Slicing a valley into transverse oscillators

A particle in two dimensions has H = −∇² + V with V = x⁴ − 4x² + (4x² + 1/2)²(y − x)² (ħ²/2m = 1). E₀ is its lowest energy. Bound E₀ from below by solving for y at fixed x, and from above by a trial state.

Bounds are rounded outwards (lower ones down, upper ones up). Gaps and percentages come from the rounded numbers as printed.

At fixed x the y oscillator has energy at least 4x² + 1/2. So E₀ is at least the lowest level of a particle on the line, for which now V = x⁴ + 1/2. Its ground state is even, so work on x > 0. For real W(x), integrating ‖ψ′ + Wψ‖² by parts gives H = A†A + U, with A = d/dx + W and U = V + W′ − W² (W(0) = 0 leaves no boundary term). As A†A ≥ 0, E₀ ≥ inf U, and a number lies under U if the difference can be written with no negative term.

With W = ax, U = x⁴ − a²x² + a + 1/2, and inf U is largest near a = 1.00. For W = x,
  W′ = 1 and W² = x²
  U = x⁴ − x² + 3/2
  U − 5/4 = x⁴ − x² + 1/4 = (x² − 1/2)² ≥ 0
so E₀ ≥ 5/4 = 1.25.

With W = bx² + ax, U = (1 − b²)x⁴ − 2abx³ − a²x² + 2bx + a + 1/2, and inf U is largest near a = 0.945 and b = 0.353. For W = x²/3 + x,
  W′ = 2x/3 + 1 and W² = x⁴/9 + 2x³/3 + x²
  U = 8x⁴/9 − 2x³/3 − x² + 2x/3 + 3/2
  U − 4/3 = 8x⁴/9 − 2x³/3 − x² + 2x/3 + 1/6 = (x − 1)²(8x²/9 + 10x/9 + 1/9) + (2/9)(x − 1/2)² ≥ 0
so E₀ ≥ 4/3 > 1.33.

Upper bound, in the plane. Under ψ², let x and y − κx be independent Gaussians with variances α and β, and means 0. The Gaussian has ⟨H⟩ = 1/(4α) + 1/(4β) + κ²/(4β) + 3α² − 4α + β(48α² + 4α + 1/4) + (1 − κ)²(240α³ + 12α² + α/4), and α = 1/6, β = 1/3 and κ = 2/3 give E₀ ≤ 3/2 + 3/4 + 1/3 − 7/12 + 3/4 + 107/648 = 1889/648 < 2.92.

So 1.33 ≤ E₀ ≤ 2.92, a gap of 25% of the zero-point energy (6.44). Numerically (uncertified) E₀ ≈ 2.439. On the same scale the lower bounds 1.25 and 1.33 miss it by 18% and 17%, and the upper by 7.5%. The problem on the line has its level near 1.560, so slicing causes 79% of the best lower bound's miss.